One proton and two neutrons in the 0f7/2 shell with pairing and a quadrupole force: bounds on the lowest I = 5/2, T = 1/2 level

One proton and two neutrons occupy one j = 7/2 orbit, a finite basis of 16 states, as in the simplest model of ⁴³Sc on a ⁴⁰Ca core. In MeV,
H = −1.5 n₀ − 0.81 n₁ − 0.47 n₂ − 0.05 n₃ + 0.33 n₄ + 0.52 n₅ + 0.33 n₆ − 0.47 n₇,
where n_J counts the pairs of angular momentum J = 0, …, 7 (isospin 1 for even J, 0 for odd). The pair energies are those of a quadrupole–quadrupole attraction, rounded, with a further 0.5 MeV of attraction for J = 0. Bound E, the lowest of the two levels with total spin I = 5/2 and isospin T = 1/2.

After allowing for any numerical error, bounds are rounded outwards (lower ones down, upper ones up). Gaps and percentages come from the printed numbers.

⟨H⟩ depends only on the mean n_J ≥ 0, so minimizing it under any conditions that every state obeys bounds E from below. There are 3·2/2 = 3 pairs, so E ≥ 3·(−1.5) = −4.5. Written as a sum over pairs, T² fixes Y = n₀ + n₂ + n₄ + n₆ at T(T + 1)/2 + 3·3·1/8 = 3/2. Likewise I² fixes X = 2 n₁ + 6 n₂ + 12 n₃ + 20 n₄ + 30 n₅ + 42 n₆ + 56 n₇ at I(I + 1) + 3·1·j(j + 1) = 35/4 + 189/4 = 56. These sum rules give −3.14, at n₀ = 3/2, n₁ = 14/27 and n₇ = 53/54.

The square of the rank-k multipole operator (k = 2, …, 7) can't be negative. Recoupled into pairs, it is G_k = 3 + 2 Σ R_k(J) n_J ≥ 0, with R_k(J) = −8(−1)^J{7/2 7/2 J; 7/2 7/2 k} (a 6j symbol). The isovector one (k ≥ 1) is G′_k = 9 + 2 (Σ_(J even) − 3 Σ_(J odd)) R_k(J) n_J ≥ 0. The SO(5) quasi-spin Casimir gives n₀ = [(3 − v)(19 − v)/4 + t(t + 1) − 3/4]/8 at seniority v and reduced isospin t. State counting allows (v, t) = (3, 1/2), so n₀ = 0.

Of these 14 inequalities the minimum violates three. Each step imposes the violated one that raises the bound most.
1. Imposing n₀ ≤ 0 gives E ≥ −1.65, at n₁ = 37/54, n₂ = 3/2 and n₇ = 22/27. In its place, G₃ (which was −0.23) would give −3.05 and G₅ (which was −0.017) would give −3.13.
Now all 14 hold. The linear program's multipliers give a certificate, in which no term after the first is negative in this sector. Using Σ n_J = 3,
H = −1109/675 + (941/1350) n₃ + (961/1350) n₄ + (623/540) n₅ + (43/75) n₆ + (893/900) (−n₀) + (17/54) (Y − 3/2) + (17/2700) (X − 56) ≥ −1109/675.
Leaving out one group at a time, the linear program falls to −3.04 without seniority, and can spare the G′_k, the even-rank G_k or the odd-rank G_k.

Trial states in this sector bound E from above. The best I = 5/2, T = 1/2 vector in 19 determinants (20 ms), with n_J ≈ 0, 0.92, 0.38, 0.54, 0.12, 0.04, 0.99, 0, gives E ≤ −0.56. (A state of greatest G₂ does as well, to two decimals.) The best vector's excess of 1.09 MeV over −1.65 comes from the certificate's terms (multiplier times value in the unrounded state), led by (43/75)·0.992 for n₆ (52%), (941/1350)·0.541 for n₃ (35%), (961/1350)·0.124 for n₄ (8%) and (623/540)·0.0401 for n₅ (4%). The other 1% is rounding.

For O of the form a†a†a† (T1) or a†a†a (T2), the three-body terms of O†O + OO† ≥ 0 cancel, which leaves 37 matrix conditions on the n_J, of size ≤ 8. Step 1 satisfies them all, so they gain nothing.
conditions | E ≥ | gap | time
sum rules | −3.14 | 128% | <1 ms
linear program | −1.65 | 54% | 2 ms
+ T1 | −1.65 | 54% | 30 ms
+ T2 | −1.65 | 54% | 60 ms
Gaps to the upper bound are shares of the 2.02 MeV spread of the pair energies. So −1.65 ≤ E ≤ −0.56 MeV.

Nearby spins have these numbers of levels, two lower bounds and upper bound.
I | levels | linear program | + T1, T2 | E ≤
1/2 | 1 | −1.70 | −1.70 | 0.43
3/2 | 1 | −1.68 | −1.68 | 0.10
5/2 | 2 | −1.65 | −1.65 | −0.56
7/2 | 3 | −2.72 | −2.72 | −2.28
9/2 | 2 | −1.55 | −1.55 | −1.19
11/2 | 2 | −1.48 | −1.48 | −0.62
13/2 | 2 | −1.33 | −1.24 | 0.07
15/2 | 1 | −1.01 | −0.97 | 0.19
The lowest T = 1/2 level lies at or below −2.28. Run on all 10 possible spins, listed or not, the linear program proves that it has I = 7/2, the least bound among the rest being −1.70 at I = 1/2.